Ground state of 6 particles with the Coulomb repulsion 1/r on a cone

6 identical classical particles lie on the cone z = 0.5ρ, ρ ≤ 1 (ρ is the distance from the z axis). Each of the 15 pairs adds v = 1/r, with r the straight-line distance. Enclose the lowest energy E₀ over all configurations.

Bounds are rounded outwards (lower ones down, upper ones up). Gaps come from the printed bounds.

The tangent in r² at r = 1.55 gives v ≥ 0.96774 − 0.13427r² (rounded outwards). All points lie in a ball of squared radius 1, so Σ_pairs r² ≤ 36, and E₀ ≥ 9.68. A regular 6-gon at ρ = 1 has the distances 1, 1.732, 2. Unrounded, they give v = 1.000000, 0.5773503, 0.5000000, so E₀ ≤ 10.96411.

The best of 600 numerical descents (point group D6h), with its particles grouped by place on the meridian, and with distances and energies from the unrounded positions:
particles | ρ | z | azimuths φ (°) | nearest r | Σv within
6 | 1 | 0.5 | 0 60 120 180 240 300 | 1 | 10.964102
The total, verified and rounded up, gives E₀ ≤ 10.96411.

Let K(x, x′) = Σ_m K_m(s, s′) cos m(φ − φ′), s being the place on the meridian. If each K_m is a positive semidefinite form in a few functions of s, then Σ_ij K, with i = j included, is a sum of squares. Subtracting it and sharing the one-body terms among the pairs gives E₀ ≥ 15 min [v − 2K(x, x′) + W(x) + W(x′)] with W = −K(x, x)/5. With functions adapted to the trial configuration above, a semidefinite program picks K at sampled positions, and the minimum is then bounded rigorously on small cells that cover all positions. Its dual, the relaxed optimum, is a pair distribution that no configuration need have. The table gives its (uncertified) particle count and mean z. Gaps are relative to 6a|v′(a)| = 6.00, with a = 1.00 the median nearest distance.
functions for m = 0, 1, … | relaxed optimum | lower bound | gap | seconds
2 1 1 | 6 at 0.5 | 10.535 | 7.2% | 5.7
3 1 1 1 | 6 at 0.5 | 10.8695 | 1.6% | 5.8
4 3 2 1 1 1 | 6 at 0.5 | 10.96374 | 0.0062% | 5.8

A harmonic costs nothing on a thin ring where its own sum vanishes. On the trial's largest row, the unrounded angles give Σ_ij cos m(φ − φ′) = 0 for m = 1 to 5. Most of the best kernel's gap of 0.00037 is lost in passing from sampled positions to whole cells.

In all, 10.96374 ≤ E₀ ≤ 10.96411, a gap of 0.0062% against the tangent's 21%.